Free energy of the Ising model with four-spin terms on the stacked kagome lattice

The infinite stacked kagome lattice has sites A, B and C in each cell (x,y,z). The bonds are A–A(0,0,1), A–B, A–B(−1,0,0), A–C, A–C(0,−1,0), B–B(0,0,1), B–C, B–C(1,−1,0), C–C(0,0,1) and their translates, where a bare letter means cell 0. Each site has a spin + or −, and δᵢⱼ is 1 for equal spins and 0 otherwise. Likewise tᵢⱼₖₗ = 1 marks four spins whose product is +. The Boltzmann weight has a factor (4/3)^δᵢⱼ for each bond and (1/3)^(tᵢⱼₖₗ) for each set of four sites that form a ring of bonds. Z sums these weights on a box of N sites with free boundaries. Bound p = lim (ln Z)/N, which is −βf per site.

Bounds are rounded outwards (lower ones down, upper ones up), and the gaps between them come from the printed numbers.

The best product state found is uniform. By Gibbs–Bogoliubov, p is at least any state's entropy plus its mean log weight, here ln 2 + (3/2) ln(4/3) + ln(1/3), so p ≥ 0.0260.

Order the sites by z, then y, then x, then letter, and write the weight as a product of one factor W per site, which depends on that site and on a few earlier ones, its shield. Summing over the last site turns its W into a number R(shield), and so on backwards, so each site multiplies Z by between min R and max R. Moving a positive factor from some sites in one W to their translates in another leaves p unchanged, and can make R more even. Each site is numbered 0, and its shield 1, 2, … is the first k of its list.
A: B(−1,0,0), C(0,−1,0), A(0,0,−1), B(−1,0,−1), C(0,−1,−1), C(1,−1,0), C(0,0,−1), B(0,0,−1), A(0,1,−1), B(−1,1,−1), A(1,0,−1), C(−1,0,0)
B: A, C(1,−1,0), B(0,0,−1), A(0,0,−1), C(1,−1,−1), C(0,0,−1), A(1,0,−1), C(2,−1,0), A(0,1,−1), C(1,0,−1), B(−1,1,−1), B(1,0,−1)
C: B, A, C(0,0,−1), B(0,0,−1), A(0,0,−1), A(0,1,−1), B(−1,1,−1), C(−1,0,0), C(0,1,−1), B(0,1,−1), C(−1,1,−1), A(−1,1,−1)
Shield states are listed up to reversing all spins.

With nothing moved, only the sites that interact with site 0 matter.
A: W = (4/3)^(δ₀₁ + δ₀₂ + δ₀₃) · (1/3)^(t₀₁₃₄ + t₀₂₃₅), so R(+++++) = 64/243 + 1 = 307/243, R(++++−) = R(+++−+) = 64/81 + 1/3 = 91/81, R(+++−−) = 64/27 + 1/9 = 67/27, R(++−++) = R(+−+−+) = R(+−−−+) = 16/9 + 4/27 = 52/27, R(++−−−) = R(+−++−) = R(+−−+−) = 16/81 + 4/3 = 124/81, and otherwise R = 28/27.
B: W = (4/3)^(δ₀₁ + δ₀₂ + δ₀₃) · (1/3)^(t₀₁₃₄ + t₀₂₃₅), so R(+++++) = 64/243 + 1 = 307/243, R(++++−) = R(+++−+) = 64/81 + 1/3 = 91/81, R(+++−−) = 64/27 + 1/9 = 67/27, R(++−++) = R(+−+−+) = R(+−−−+) = 16/9 + 4/27 = 52/27, R(++−−−) = R(+−++−) = R(+−−+−) = 16/81 + 4/3 = 124/81, and otherwise R = 28/27.
C: W = (4/3)^(δ₀₁ + δ₀₂ + δ₀₃) · (1/3)^(t₀₁₃₄ + t₀₂₃₅), so R(+++++) = 64/243 + 1 = 307/243, R(++++−) = R(+++−+) = 64/81 + 1/3 = 91/81, R(+++−−) = 64/27 + 1/9 = 67/27, R(++−++) = R(+−+−+) = R(+−−−+) = 16/9 + 4/27 = 52/27, R(++−−−) = R(+−++−) = R(+−−+−) = 16/81 + 4/3 = 124/81, and otherwise R = 28/27.
Hence 28/27 × 28/27 × 28/27 ≤ e^(3p) ≤ 67/27 × 67/27 × 67/27, and 0.036 ≤ p ≤ 0.909.

At k = 5, move factors from 3,5 of A to 0,2 of A; 1,4 of A to 0,3 of B; 2,5 of A to 0,3 of C; 1,4 of C to 0,3 of B; 3,5 of C to 0,2 of C; 1,2,4,5 of A to 0,2,3,5 of B and 1,2,4,5 of C to 0,1,3,4 of B.
A: W = (4/3)^(δ₀₁ + δ₀₂ + δ₀₃) · (1/3)^(t₀₁₃₄ + t₀₂₃₅) · (7/8)^(δ₀₂ − δ₃₅) · (7/6)^δ₁₄ · (10/9)^δ₂₅ · (3/5)^(t₁₂₄₅), so R(+++++) = 1.094, R(++++−) = 1.195, R(+++−+) = 1.301, R(+++−−) = 1.311, R(++−++) = 1.325, R(++−+−) = 1.284, R(++−−+) = 1.070, R(++−−−) = 1.033, R(+−+++) = 1.309, R(+−++−) = 1.061, R(+−+−+) = 1.308, R(+−+−−) = 1.091, R(+−−++) = 1.123, R(+−−+−) = 1.185 + 0.154 = 1.339, R(+−−−+) = 0.089 + 0.933 = 1.022, R(+−−−−) = 1.223.
B: W = (4/3)^(δ₀₁ + δ₀₂ + δ₀₃) · (1/3)^(t₀₁₃₄ + t₀₂₃₅) · (6/7)^δ₀₃ · (7/8)^δ₀₃ · (5/3)^(t₀₁₃₄ + t₀₂₃₅), so R(+++++) = R(++−−−) = 400/729 + 1 = 1129/729, R(+++−−) = R(++−++) = 16/9 + 25/81 = 169/81, R(+−+++) = R(+−+−−) = R(+−−++) = R(+−−−−) = 2×20/27 = 40/27, R(+−++−) = R(+−+−+) = R(+−−+−) = R(+−−−+) = 100/243 + 4/3 = 424/243, and otherwise R = 125/81.
C: W = (4/3)^(δ₀₁ + δ₀₂ + δ₀₃) · (1/3)^(t₀₁₃₄ + t₀₂₃₅) · (9/10)^δ₀₃ · (8/7)^(−δ₀₂ + δ₁₄ + δ₃₅) · (3/5)^(t₁₂₄₅), so R(+++++) = 0.9462, R(++++−) = R(+++−+) = 1.092, R(+++−−) = 1.187, R(++−++) = 1.158, R(++−+−) = 1.200, R(++−−+) = 0.5185 + 0.4000 = 0.9185, R(++−−−) = 0.9414, R(+−+++) = 0.697 + 0.508 = 1.205, R(+−++−) = 0.9219, R(+−+−+) = 1.186, R(+−+−−) = 0.9222, R(+−−++) = R(+−−−−) = 1.041, R(+−−+−) = 1.167, R(+−−−+) = 0.9289.
Hence, rounding outwards, 1.022 × 40/27 × 0.9185 ≤ e^(3p) ≤ 1.339 × 169/81 × 1.205, and 0.109 ≤ p ≤ 0.405.

Next, arbitrary moved factors are optimized for each side separately, the lower one by a local search. The upper bound is then the Markov entropy decomposition, which replaces the entropy per site by that of a site given its shield. Gaps are relative to Δ = p − 0.0261, the gain over uniformly random states, which is 0.211 at the midpoint of the best bounds.
k | shield states | p ≥ | p ≤ | gap/Δ | time
5 | 48 | 0.181 | 0.299 | 56% | 0.1 s
6 | 96 | 0.191 | 0.285 | 45% | 0.1 s
7 | 192 | 0.203 | 0.272 | 33% | 0.2 s
8 | 384 | 0.203 | 0.271 | 32% | 0.3 s
9 | 768 | 0.204 | 0.270 | 31% | 0.4 s
10 | 1,536 | 0.205 | 0.269 | 30% | 0.8 s
11 | 3,072 | 0.205 | 0.269 | 30% | 2 s
12 | 6,144 | 0.206 | 0.268 | 29% | 4 s

Adding C(0,0,−1) for A, A(1,0,−1) for B and B(−1,1,−1) for C at k = 7 divides the gap by 1.4. At k = 8, the upper bound is 0.909 with nothing moved, no better with one-site factors, 0.543 with pairs, no better with triples and 0.271 with four-site factors, as with all factors.

The local distribution that attains the k = 12 upper bound has, uncertified, ⟨δᵢⱼ⟩ = 0.539 and ⟨tᵢⱼₖₗ⟩ = 0.350, against 0.500 and 0.500 in the product state. With the weight (1/3)^(tᵢⱼₖₗ) changed to w^(tᵢⱼₖₗ), the bounds on p are these.
w | product state ≥ | k = 8 ≥ | k = 8 ≤
1/8 | −0.696 | −0.482 | −0.397
1/5 | −0.382 | −0.161 | −0.080
1/4 | −0.231 | −0.004 | 0.072
1/3 | 0.026 | 0.203 | 0.271
2/5 | 0.208 | 0.340 | 0.400
1/2 | 0.431 | 0.516 | 0.563
2/3 | 0.719 | 0.761 | 0.788